Is there a bond in the 5gδ state of an electron and the charges 1 and 1/3?

An electron in ℝ³ has H = −½Δ − 1/r_A − 1/(3r_B) in atomic units, with A and B fixed R apart. In ξ = (r_A+r_B)/R and η = (r_B−r_A)/R, the level that becomes 5g in the united atom, 5gδ, has axial angular momentum m = 2, no node in ξ and 2 nodes in η. With its energy E(R), does W = E + 1/(3R) have a well, or dip under its limit at infinite R?

Bounds are rounded outwards (lower ones down, upper ones up), with the well's depth rounded down and distances after "good to" up. The percentage comes from the printed numbers.

3dδ, 4fδ and 5gδ never cross, so at large R they end at −1/18 (n = 3 on A), −1/32 (n = 4 on A) and −1/50 (n = 5 on A), 5gδ with parabolic numbers n₁ = 0, n₂ = 2. There W ≈ −1/50 − 5/R² (uncertified), which attracts at long range through the n = 5 state's dipole in the field of charge 1/3.

With E = −2p²/R², 2r_Ar_B(H−E) is the sum of X = −∂(ξ²−1)∂ + 4/(ξ²−1) + p²(ξ²−1) − (4/3)Rξ on ξ > 1 and Y = −∂(1−η²)∂ + 4/(1−η²) + p²(1−η²) − (2/3)Rη on |η| < 1. X's lowest eigenvalue α and Y's third β grow with p and cancel at the level, so 5gδ lies above a trial energy exactly when α + β > 0 there. On Laguerre and Legendre series, X and Y are diagonal plus a sum of squares. Dropping the squares beyond a cut gives exact floors under α and β, and zeroing the coefficients beyond it gives ceilings.
An uncertified scan of the curve suggests three distances, and their energies the trial value W = −0.0229, where p² = (1/6)R + 0.01145R²:
R = 30, p² ≈ 15.305: α ≥ −30.7 and β ≥ 30.8, so α + β ≥ 0.1.
R = 35, p² ≈ 19.860: α ≤ −34.38 and β ≤ 34.32, so α + β ≤ −0.06.
R = 40, p² ≈ 24.987: α ≥ −38.03 and β ≥ 38.23, so α + β ≥ 0.2.
So W is under −0.0229 at 35 but above it at 30 and 40, and has a minimum between. Shorter cuts at N Laguerre and L Legendre terms show how many that takes:
N | L | W(30) ≥ | W(35) ≤ | W(40) ≥ | well? | time
2 | 4 | −0.03858 | −0.02049 | −0.04200 | undecided | 9 ms
2 | 6 | −0.02501 | −0.02259 | −0.02570 | undecided | 9 ms
2 | 8 | −0.02326 | −0.02286 | −0.02334 | undecided | 9 ms
3 | 10 | −0.02275 | −0.02295 | −0.02277 | yes | 9 ms

Closer triples narrow it. W(34) is at least 1.7×10⁻⁵ under W(33) and 8.9×10⁻⁷ under W(35). W(34.4) is at least 5.0×10⁻⁷ under W(34.2) and 1.9×10⁻⁷ under W(34.6). W(34.44) is at least 4.3×10⁻⁹ under W(34.42) and 2.6×10⁻⁹ under W(34.46). So a minimum lies within 0.02 of 34.44, where W ≤ −0.02295.

Here are more enclosures along 5gδ. The kinetic energy T, and W's slope, which the virial theorem gives as −(W+T)/R from unrounded values, are uncertified.
R | E | W + 1/50 | T | slope
21 | [−0.03572, −0.03571] | [0.00015, 0.00017] | 0.0330 | −0.00062
28 | [−0.03437, −0.03436] | [−0.00247, −0.00245] | 0.0275 | −0.00018
34 | [−0.03277, −0.03276] | [−0.00297, −0.00295] | 0.0232 | −8×10⁻⁶
43 | [−0.03030, −0.03029] | [−0.00255, −0.00253] | 0.0193 | 7.5×10⁻⁵
55 | [−0.02774, −0.02773] | [−0.00168, −0.00166] | 0.0183 | 6.1×10⁻⁵
86 | [−0.02455, −0.02454] | [−0.00068, −0.00066] | 0.0193 | 1.6×10⁻⁵
120 | [−0.02313, −0.02312] | [−0.00036, −0.00034] | 0.0197 | 5.7×10⁻⁶

To cover the gaps between these points, note that the product RE falls as R grows, with slope −T. So a floor under E at R keeps W ≥ −0.0255 inwards as far as (RE + 1/3)/(−0.0255):
E(120) ≥ −0.0232 gives RW ≥ −2.784 + 1/3, good to 97.
E(97) ≥ −0.024 gives RW ≥ −2.328 + 1/3, good to 79.
E(79) ≥ −0.0251 gives RW ≥ −1.9829 + 1/3, good to 65.
E(65) ≥ −0.0264 gives RW ≥ −1.716 + 1/3, good to 55.
E(55) ≥ −0.0278 gives RW ≥ −1.529 + 1/3, good to 46.9.
E(46.9) ≥ −0.0294 gives RW ≥ −1.37886 + 1/3, good to 41.1.
E(41.1) ≥ −0.0308 gives RW ≥ −1.26588 + 1/3, good to 36.6.
E(36.6) ≥ −0.0321 gives RW ≥ −1.17486 + 1/3, good to 33.1.
E(33.1) ≥ −0.0331 gives RW ≥ −1.09561 + 1/3, good to 29.9.
E(29.9) ≥ −0.0339 gives RW ≥ −1.01361 + 1/3, good to 26.7.
E(26.7) ≥ −0.0347 gives RW ≥ −0.92649 + 1/3, good to 23.3.
E(23.3) ≥ −0.0354 gives RW ≥ −0.82482 + 1/3, good to 19.3.
E(19.3) ≥ −0.036 gives RW ≥ −0.6948 + 1/3, good to 14.2.
E(14.2) ≥ −0.0362 gives RW ≥ −0.51404 + 1/3, good to 7.1.
E(7.1) ≥ −0.0358 gives RW ≥ −0.25418 + 1/3, good to 0.
That is 15 steps. W ≥ −0.0235 takes 34 steps (0.3 s). W ≥ −0.02303 takes 92 steps (0.7 s).

So the least W for R ≤ 120 is in [−0.02303, −0.02295], a gap of 2.7% of the depth 0.00295 that comes next. 5gδ is bound by at least 0.00295 hartree (0.080 eV) against −1/50. Multiplying both charges by t, at R/t, multiplies E by t² and the repulsion by t³, so it stays bound for t < 1 + 0.00295×34.44/(1/3), which is at least 1.30.